Ground-state bootstrap of a star of quartic oscillators

On the whole of ℝ⁴, with ħ = 1, H = ½(p_x² + p_y² + p_z² + p_w²) + V and
  V = (x² + y² + z² + w²) + 0.25(x⁴ + y⁴ + z⁴ + w⁴) + 0.25(xw + xy + xz).
Bound the ground energy E₀ on both sides.

Bounds, including derived ones, are rounded outwards (lower ones down, upper ones up). Widths, growth factors and percentages come from the printed numbers, and keep two significant digits.

Expanded, V = 0.25x⁴ + 0.25y⁴ + 0.25z⁴ + 0.25w⁴ + x² + 0.25xy + 0.25xz + 0.25xw + y² + z² + w². The ground state is invariant under (x, y, z, w) → (−x, −y, −z, −w), (z, w) → (w, z) and (y, z) → (z, y). The partial derivatives of V are
  V_x = x³ + 2x + 0.25y + 0.25z + 0.25w
  V_y = y³ + 0.25x + 2y
  V_z = z³ + 0.25x + 2z
  V_w = w³ + 0.25x + 2w
Stationarity, ⟨[H, O]⟩ = 0, gives
  O = xp_x: ⟨p_x²⟩ = ⟨x⁴⟩ + 2⟨x²⟩ + 0.25⟨xy⟩ + 0.25⟨xz⟩ + 0.25⟨xw⟩
  O = yp_y: ⟨p_y²⟩ = ⟨y⁴⟩ + 0.25⟨xy⟩ + 2⟨y²⟩
  O = xp_y − yp_x: −⟨x³y⟩ + ⟨xy³⟩ + 0.25⟨x²⟩ − 0.25⟨y²⟩ − 0.25⟨yz⟩ − 0.25⟨yw⟩ = 0
  O = xp_z − zp_x: −⟨x³z⟩ + ⟨xz³⟩ + 0.25⟨x²⟩ − 0.25⟨yz⟩ − 0.25⟨z²⟩ − 0.25⟨zw⟩ = 0
  O = xp_w − wp_x: −⟨x³w⟩ + ⟨xw³⟩ + 0.25⟨x²⟩ − 0.25⟨yw⟩ − 0.25⟨zw⟩ − 0.25⟨w²⟩ = 0
So E₀ = ⟨ε⟩, with ε = 0.75x⁴ + 0.75y⁴ + 0.75z⁴ + 0.75w⁴ + 2x² + 0.5xy + 0.5xz + 0.5xw + 2y² + 2z² + 2w².

Every state has ⟨O†O⟩ ≥ 0, and the ground state also has ⟨O†[H, O]⟩ ≥ 0, as O cannot lower its energy. For O = ∂_x + W, with a polynomial W, these are ⟨P⟩ ≥ 0 and ⟨N⟩ ≥ 0, where
  P = xV_x + W² − W_x, N = ½V_xx − 2WV_x + 0.5|∇W|², and likewise in the other variables.

From below:
  O = ∂_x + 1.5x + 0.08y + 0.08z + 0.08w: P₁ = x⁴ + 4.25x² + 0.49xy + 0.49xz + 0.49xw + 0.0064y² + 0.0128yz + 0.0128yw + 0.0064z² + 0.0128zw + 0.0064w² − 1.5
  O = ∂_y + 0.08x + 1.5y: P₂ = y⁴ + 0.0064x² + 0.49xy + 4.25y² − 1.5
  O = ∂_z + 0.08x + 1.5z: P₃ = z⁴ + 0.0064x² + 0.49xz + 4.25z² − 1.5
  O = ∂_w + 0.08x + 1.5w: P₄ = w⁴ + 0.0064x² + 0.49xw + 4.25w² − 1.5
  ε − 0.5P₁ − 0.5P₂ − 0.5P₃ − 0.5P₄ = 0.25x⁴ + 0.25y⁴ + 0.25z⁴ + 0.25w⁴ − 0.1346x² + 0.01xy + 0.01xz + 0.01xw − 0.1282y² − 0.0064yz − 0.0064yw − 0.1282z² − 0.0064zw − 0.1282w² + 3
This is 2.91 plus a sum of squares, whose exact Gram matrix has size 11.
Hence E₀ ≥ 2.91.

From above:
  O = ∂_x + 1.8x: N₅ = −3.6x⁴ − 5.7x² − 0.9xy − 0.9xz − 0.9xw + 2.62
  O = ∂_y + 1.8y: N₆ = −3.6y⁴ − 0.9xy − 5.7y² + 2.62
  O = ∂_z + 1.8z: N₇ = −3.6z⁴ − 0.9xz − 5.7z² + 2.62
  O = ∂_w + 1.8w: N₈ = −3.6w⁴ − 0.9xw − 5.7w² + 2.62
  −ε − 0.3N₅ − 0.3N₆ − 0.3N₇ − 0.3N₈ = 0.33x⁴ + 0.33y⁴ + 0.33z⁴ + 0.33w⁴ − 0.29x² + 0.04xy + 0.04xz + 0.04xw − 0.29y² − 0.29z² − 0.29w² − 3.144
This equals −3.46 + vᵀGv, where the positive pivots of G's Gaussian elimination show that it is a sum of squares:
  v = (w², z², y², xw, xz, xy, x², 1), G = [0.33, 0, 0, 0, 0, 0, −0.02, −0.145; 0, 0.33, 0, 0, 0, 0, −0.02, −0.145; 0, 0, 0.33, 0, 0, 0, −0.02, −0.145; 0, 0, 0, 0.04, 0, 0, 0, 0.02; 0, 0, 0, 0, 0.04, 0, 0, 0.02; 0, 0, 0, 0, 0, 0.04, 0, 0.02; −0.02, −0.02, −0.02, 0, 0, 0, 0.33, −0.145; −0.145, −0.145, −0.145, 0.02, 0.02, 0.02, −0.145, 0.316], pivots ≈ 0.33, 0.33, 0.33, 0.040, 0.040, 0.040, 0.33, 0.0049
Hence E₀ ≤ 3.46.

Give weight 1 to x, y, z and w and weight 2 to each momentum. Both conditions, for all O up to a total weight, and stationarity, for products of two such O, form a semidefinite program in the moments. Its least and greatest ⟨H⟩ bound E₀, and its duals are checked exactly. The width between the bounds is relative to the zero-point energy, E₀ − min V ≈ 3.13.

constraints | free moments | lower | upper | width | seconds
⟨V⟩ with position moments only | 15 | −0.0001 | none | — | 0.03
weight 2, without ⟨O†[H, O]⟩ ≥ 0 | 14 | 2.93 | none | — | 0.04
weight 2 (19 operators) | 14 | 2.93 | 3.40 | 0.15 | 0.06
weight 3 (55 operators) | 42 | 3.12503 | 3.1337 | 0.0028 | 0.4
weight 4 (140 operators) | 101 | 3.12543076 | 3.125470 | 1.3×10⁻⁵ | 5

Trial states give E₀ ≤ 3.1304 (Hartree product) and E₀ ≤ 3.12543152 (15 oscillator states a variable). The bootstrap's upper bound passes the first at weight 4.

With constraints left out at weight 3, each bound's distance from the opposite end of the best interval, [3.12543076, 3.12543152], grows by the factor in brackets:

restriction | lower | upper
momenta appear in no product | 3.1232 (×5.6) | 3.39 (×32)
no O above weight 2 mixes three variables | 3.12503 (×1.0) | 3.1337 (×1.0)
⟨O†O⟩ only without momenta | 1.86 (×3200) | 3.39 (×32)
⟨O†[H, O]⟩ ≥ 0 only to weight 2, stationarity kept | 2.93 (×490) | 3.40 (×33)
⟨O†O⟩ only to weight 2 | 2.93 (×490) | 3.40 (×33)

The same constraints bound other means. The further columns are uncertified.

mean of | certified at weight 3 | a loose optimum at weight 2, without ⟨O†[H, O]⟩ ≥ 0 | Hartree product state
x² | [0.2966, 0.2991] | 0.3318 | 0.30
y² | [0.2951, 0.2975] | 0.33 | 0.30
xy | [−0.0138, −0.0125] | −0.018 | 0 within 10⁻⁴
zw | [0.0003, 0.0015] | 0.0015 | 0 within 10⁻⁴
x⁴ | [0.2558, 0.2641] | 0.1101 | 0.25
p_x² | [0.8440, 0.8478] | 0.76 | 0.85

The loose optimum has ⟨x⁴⟩/⟨x²⟩² = 1.00, as if |x| took a single value, while the true ratio is in [2.85, 3.01]. O = x − 0.56y − 0.55z − 0.55w − 0.04x³ has zero mean, ⟨O[H, O]⟩ ≤ 0.9257 and ⟨O²⟩ ≥ 0.5898, so E₁ − E₀ ≤ 1.570 (diagonalization gives 1.552). A Gaussian with variances 0.29, 0.29, 0.29 and 0.29 gives E₀ ≤ 3.1365, above the best upper bound by 0.35% of the zero-point energy.